The equation of state of the Hubbard model on the hyperhoneycomb lattice

Spin-½ electrons move on an infinite three-dimensional lattice with sites A, B, C and D in each cell. Each cell's bonds, with the far end's cell offset in brackets, are of two types:
  α (zigzag chains): A–B, C–D, B–A(1,0,0), D–C(0,1,0), with t = 1
  β (between chains): B–C, D–A(0,0,1), with t = 0.5
Each site has three bonds.

  H = −Σ_bonds t T_ij + Σ_sites U d_i,

with T_ij = Σ_σ (c†_iσ c_jσ + h.c.), n_i = n_i↑ + n_i↓ and d_i = n_i↑ n_i↓. Here U = 3. Let e(n) be the ground-state energy per site at n electrons per site. What do bounds on it prove about the chemical potential, the charge gap at n = 3/4 and phase separation?

Bounds are rounded outwards (lower ones down, upper ones up), and the lines' intercepts down; a tiny safety margin can shift even round values. Percentages come from the printed numbers.

Lower bounds come from Anderson's argument. In a symmetry-averaged state equivalent terms have equal means, so one cell of H − μ Σ n_i has the same mean as any cluster operator h with the same total coefficient for each type of term. That mean is at least the lowest level of h over all particle numbers. All sites are equivalent. The coefficients are optimized on the sites A000 B000 C000 A100, and then on A001 B001 C001 C100 D100 A101 B101 C110, there with T_ij and S_i·S_j allowed on further pairs (S_i the spin at i), in 11 s a point. Sites are named by position, so B100 is site B of cell (1,0,0). Upper bounds are from mean-field states or rods in matrix-product states of bond dimension up to 64. The gap between the two is given relative to the energy that the upper bound gains over uncorrelated sites, filled at random so as to minimize just the on-site terms.

At n = 3/4, with sites numbered from 1 as listed, the coefficients on four sites, at μ = 0.44, round to
  h = −4(T_12 + T_24)/2 − T_23 + 4.28(d_1 + d_4)/2 + 7.71 d_2 + 0.01 d_3 − 1.02(n_1 + n_4)/2 − 0.76 n_2 + 0.02 n_3.
With 0, 1, 2, … electrons the lowest levels are about 0.00, −3.61, −5.882, −5.882, −5.874, −5.67, −4.37, 0.20, 8.48. The proved minimum gives e ≥ [−5.8823 + 0.44 × 3]/4 ≥ −1.141. A separate certificate, not shown, has less rounded coefficients, and its own minimum over all particle numbers gives −1.140.

The table's other lower bounds, including all those on 8 sites, come from separate certificates that are not shown. Unless stated otherwise, what follows uses the better lower bound in each row. Each certificate holds at every density, as a line of slope μ below e(n).
n | lower bound, 4 sites | lower bound, 8 sites | upper bound | uncorrelated sites | gap | the better bound's line
1/4 | −0.626 | −0.596 | −0.488 | 0 | 22% | −0.081 − 2.062n
1/2 | −1.114 | −0.938 | −0.773 | 0 | 21% | −0.544 − 0.789n
3/4 | −1.140 | −1.035 | −0.814 | 0 | 27% | −1.064 + 0.038n
1 | −0.926 | −0.871 | −0.650 | 0 | 34% | −2.371 + 1.5n
5/4 | −0.390 | −0.285 | −0.064 | 0.750 | 27% | −3.988 + 2.962n
Exactly, e(0) = 0 and e(2) = 3.

Since e is convex, its slopes on either side of n lie between those of any chords to a lower and a higher density. The best chords give:
  n = 1/4: μ ≥ (−0.596 − 0)/0.25 ≥ −2.39 and μ ≤ (−0.773 + 0.596)/0.25 ≤ −0.70
  n = 1/2: μ ≥ (−0.938 + 0.488)/0.25 ≥ −1.80 and μ ≤ (−0.814 + 0.938)/0.25 ≤ 0.50
  n = 3/4: μ ≥ (−1.035 + 0.773)/0.25 ≥ −1.05 and μ ≤ (−0.650 + 1.035)/0.25 ≤ 1.54
  n = 1: μ ≥ (−0.871 + 0.773)/0.5 ≥ −0.20 and μ ≤ (−0.064 + 0.871)/0.25 ≤ 3.23
  n = 5/4: μ ≥ (−0.285 + 0.650)/0.25 ≥ 1.46 and μ ≤ (3 + 0.285)/0.75 ≤ 4.38
The charge gap at n = 3/4, the jump of the slope, is at most 1.54 + 1.05 = 2.59. Chords cannot show that it is positive.

If two densities coexist, e is linear between them. That rules out these pairs, and any that enclose them:
  0 and 1/2: mixed with weights 1/2 and 1/2, they have energy at least −0.469, but e(1/4) ≤ −0.488;
  1/4 and 1: mixed with weights 2/3 and 1/3, they have energy at least −0.688, but e(1/2) ≤ −0.773;
  1/2 and 5/4: mixed with weights 1/3 and 2/3, they have energy at least −0.503, but e(1) ≤ −0.650;
  1 and 2: mixed with weights 3/4 and 1/4, they have energy at least 0.096, but e(5/4) ≤ −0.064.

At a given μ the density minimizes e − μn. A line a + sn and a trial value Φ of e − μn then require a + (s − μ)n ≤ Φ.
  At μ = −1 the state with n = 1/2 reaches −0.273, so n ≥ (−0.273 + 0.081)/(−2.062 + 1) ≥ 0.18 and n ≤ (−0.273 + 1.064)/(0.038 + 1) ≤ 0.77.
  At μ = 0 the state with n = 3/4 reaches −0.814, so n ≥ (−0.814 + 0.081)/(−2.062) ≥ 0.35 and n ≤ (−0.814 + 2.371)/1.5 ≤ 1.04.
  At μ = 1 the state with n = 1 reaches −1.650, so n ≥ (−1.650 + 0.544)/(−0.789 − 1) ≥ 0.61 and n ≤ (−1.650 + 3.988)/(2.962 − 1) ≤ 1.20.
  At μ = 2 the state with n = 1 reaches −2.650, so n ≥ (−2.650 + 1.064)/(0.038 − 2) ≥ 0.80 and n ≤ (−2.650 + 3.988)/(2.962 − 2) ≤ 1.40.